Building the Kantorovich potential of four electrons on 6 sites of a honeycomb lattice

A finite lattice model has four electrons, at most two per site. Along two unit vectors at 60°, the sites are A (4,0), B (0,1), C (2,1), D (0,2), E (1,2), F (1,3):

         A
  B   C
   D E
      F

The Coulomb pair energy 60/r is rounded to w = 60, 35, 30, 23, 20, 17, 17 at squared distances r² = 1, 3, 4, 7, 9, 12, 13. A pair on one site has w = 120. The mean occupations are ρ = A 0.8, B 0.6, C 0.8, D 0.2, E 0.8, F 0.8. A plan is a mixture of configurations (lists of occupied sites) with these means, and V is the least mean repulsion of any plan. No quantum state with these occupations has less.

The pair energies are
    A   B   C   D   E   F
A 120  17  35  17  23  20
B     120  30  60  35  23
C         120  35  60  35
D             120  60  35
E                 120  60
F                     120

Given any potential u on the sites, call a configuration's repulsion minus its sum of u its net energy. If c is the lowest of the 90 net energies, averaging gives V ≥ c + Σ u_i ρ_i. Start from the Fermi–Amaldi potential, 3/4 of Σ_j w_ij ρ_j, rounded: u = A 129, B 126, C 169, D 133, E 183, F 157. The lowest is ABCF, with c = 160 − 129 − 126 − 169 − 157 = −421, so V ≥ −421 + 612.6 = 191.6.

If every lowest configuration has at most k electrons in a set S, but ρ(S) > k, raising u on S by δ gains δ(ρ(S) − k), until a fuller configuration ties. Each step scans many sets for an S with a large gain. It lists the configurations that are lowest, then one that ties with them soonest and its present net energy.
1. S = CE has ρ = 1.6 but gets 1 from ABCF. ABCE has 2 there, at 200 − 129 − 126 − 169 − 183 = −407, so δ = 14. Now u = (129, 126, 183, 133, 197, 157), c = −435, V ≥ 200.
2. S = BCDEF has ρ = 3.2 but gets 3 from ABCE, ABCF. BCEF has 4 there, at 243 − 126 − 183 − 197 − 157 = −420, so δ = 15. Now u = (129, 141, 198, 148, 212, 172), c = −480, V ≥ 203.
3. S = D has ρ = 0.2 but gets none from ABCE, ABCF, BCEF. ACDF has 1 there, at 177 − 129 − 198 − 148 − 172 = −470, so δ = 10. Now u = (129, 141, 198, 158, 212, 172), c = −480, V ≥ 205.
4. S = AEF has ρ = 2.4 but gets 2 from ABCE, ABCF, ACDF, BCEF. ACEF has 3 there, at 233 − 129 − 198 − 212 − 172 = −478, so δ = 2. Now u = (131, 141, 198, 158, 214, 174), c = −484, V ≥ 205.8.
5. S = ABDEF has ρ = 3.2 but gets 3 from ABCE, ABCF, ACDF, ACEF, BCEF. ABEF has 4 there, at 178 − 131 − 141 − 214 − 174 = −482, so δ = 2. Now u = (133, 143, 198, 160, 216, 176), c = −490, V ≥ 206.2.

The lowest configurations can now be mixed into ρ, and such a plan attains the bound:
probability | configuration | repulsion | sum of u
0.2 | ABCE | 17 + 35 + 23 + 30 + 35 + 60 = 200 | 690
0.2 | ABEF | 17 + 23 + 20 + 35 + 23 + 60 = 178 | 668
0.2 | ACDF | 35 + 17 + 20 + 35 + 35 + 35 = 177 | 667
0.2 | ACEF | 35 + 23 + 20 + 60 + 35 + 60 = 233 | 723
0.2 | BCEF | 30 + 35 + 23 + 60 + 35 + 60 = 243 | 733
Hence V = 0.2·200 + 0.2·178 + 0.2·177 + 0.2·233 + 0.2·243 = 206.2, which is 201.64 below the mean field, ½Σ_ij w_ij ρ_i ρ_j = 407.84. Relative to that 201.64, the gap was 7.2% initially, 3.1% after step 1, 0.60% after step 3 and 0.20% after step 4.

Since c doesn't depend on ρ, the same u is a tangent bound for every other density:
charge moved | tangent bound | exact | an optimal plan
0.1 from D to A | 206.2 − 0.1·27 = 203.5 | 203.5 | 0.3 ACEF + 0.2 ABCE + 0.2 ABEF + 0.1 ABCF + 0.1 ACDF + 0.1 BCEF
0.1 from D to C | 206.2 + 0.1·38 = 210 | 210 | 0.3 ACEF + 0.2 ABCE + 0.2 BCEF + 0.1 ABCF + 0.1 ABEF + 0.1 ACDF
0.4 from C to A | 206.2 − 0.4·65 = 180.2 | 199.8 | 0.4 ABEF + 0.2 AAEF + 0.2 ABCE + 0.2 ACDF
0.6 from F to A | 206.2 − 0.6·43 = 180.4 | 221.6 | 0.4 ABCE + 0.2 AABE + 0.2 AACE + 0.2 ACDF